11 repelling beads joined by 10 springs into a tree

Classical beads a to k move in three dimensions. Each of the springs ab, bc, bj, bk, cd, cg, ch, ci, de, df has the energy r²/2, and each of the 55 pairs of beads adds 1/r, r being their distance. Springs can cross. Enclose the lowest energy E₀.

Bounds are rounded outwards (lower ones down, upper ones up), the best c down, and energies in other dimensions up. Unless stated otherwise, gaps come from the printed bounds.

For any w > 0, 1/r ≥ m(w) − wr²/2 with m = (3/2)w^(1/3), and equality at w = 1/r³. Giving each pair a weight w leaves Σ m(w) plus a quadratic form in the positions, with the matrix Ω = L − L(w), where L is the springs' graph Laplacian and L(w) that of the weights. So Ω ⪰ 0 proves E₀ ≥ Σ m(w).

Equal weights. The degrees are 1, 4, 5, 3, 1, 1, 1, 1, 1, 1, 1, and det(λ − L) = λ(λ − 1)⁵(λ⁵ − 15λ⁴ + 76λ³ − 146λ² + 77λ − 11). Its lowest nonzero root, 0.2363, must cover the eigenvalue 11w of L(w), so w = 0.02148 (rounded down) and E₀ ≥ 22.93.

Paths. There are 10, 19, 20, 6 pairs at graph distances D = 1, 2, 3, 4. Try w = c/D³. By Cauchy–Schwarz a pair's r² is at most D times the sum of r² along a shortest path, so it loads each spring there by c/D², shared equally among such paths. The loads, divided by c, are
bc: 1 + 7/4 + 14/9 + 6/16 = 4.6806
cd: 1 + 6/4 + 11/9 + 6/16 = 4.0972
cg ch ci: 1 + 4/4 + 5/9 = 2.5556
ab bj bk: 1 + 3/4 + 4/9 + 2/16 = 2.3194
de df: 1 + 2/4 + 4/9 + 3/16 = 2.1319
Loads up to 1 keep Ω ⪰ 0, so c ≈ 0.2136. The unrounded c gives m ≈ 0.8967, 0.4484, 0.2989, 0.2242 and E₀ ≥ 24.80. Testing Ω directly allows c = 0.3302, for 28.68.

Free weights. E is convex in the Gram matrix of the beads, so its minimum in 10 dimensions is easy to find, and its unrounded distances give the best w, here rounded down.
pairs | D | r | w | m | r in 3D
ab bj bk | 1 | 1.325 | 0.43 | 1.1322 | 1.33
bc | 1 | 2.036 | 0.118 | 0.7357 | 2.09
cd | 1 | 1.869 | 0.153 | 0.8023 | 1.92
cg ch ci | 1 | 1.344 | 0.411 | 1.1152 | 1.30
de df | 1 | 1.276 | 0.481 | 1.1753 | 1.28
ac cj ck | 2 | 2.989 | 0.0374 | 0.5016 | 3.05
aj ak jk | 2 | 1.897 | 0.146 | 0.7898 | 1.87–1.88
bd | 2 | 3.592 | 0.0215 | 0.4171 | 4.01
bg bh bi | 2 | 2.684 | 0.0517 | 0.5588 | 2.50–2.55
ce cf | 2 | 2.931 | 0.0397 | 0.5117 | 3.00
dg dh di | 2 | 2.452 | 0.0677 | 0.6113 | 2.24–2.32
ef | 2 | 1.753 | 0.185 | 0.8547 | 1.72
gh gi hi | 2 | 2.049 | 0.116 | 0.7315 | 2.20–2.33
ad dj dk | 3 | 4.431 | 0.0114 | 0.3376 | 4.86–4.91
ag ah ai gj gk hj hk ij ik | 3 | 3.527 | 0.0227 | 0.4247 | 3.12–3.80
be bf | 3 | 4.546 | 0.0106 | 0.3295 | 5.00–5.06
eg eh ei fg fh fi | 3 | 3.382 | 0.0258 | 0.4432 | 2.90–3.59
ae af ej ek fj fk | 4 | 5.329 | 0.0066 | 0.2814 | 5.64–6.03
Ω has the diagonal 0.148, 2.394, 3.304, 1.626, 0.187, 0.187, 0.118, 0.118, 0.118, 0.148, 0.148, and exact elimination finds only the positive pivots 0.148, 0.197, 0.538, 0.922, 0.001, 0.0007, 0.001, 0.001, 0.001, 0.001. So E₀ ≥ 32.34. Weights of 14 digits (0.01 s) give 32.36, and with the best of 150 descents in 3D,
32.36 ≤ E₀ ≤ 32.52.

Relative to the upper bound, the gap is 29% with equal weights, 24% with paths, 12% with the best c and 0.49% with free weights. The relaxed optimum spans 7 dimensions (numerically), with Σx² = 39.0, 5.81, 2.10, 2.10, 1.80, 1.80, 1.54 along its principal axes. The trial has Σx² = 48.2, 5.62, 4.48. Of the gap, from unrounded values, 0.1% is the quadratic form Ω, and the tangents lose 99.9%, led by the rows of ag (24.6%), eg (15.7%) and gh (13.9%). The best energies found in 1D (43.38) and in 2D (33.16) obey the same bound.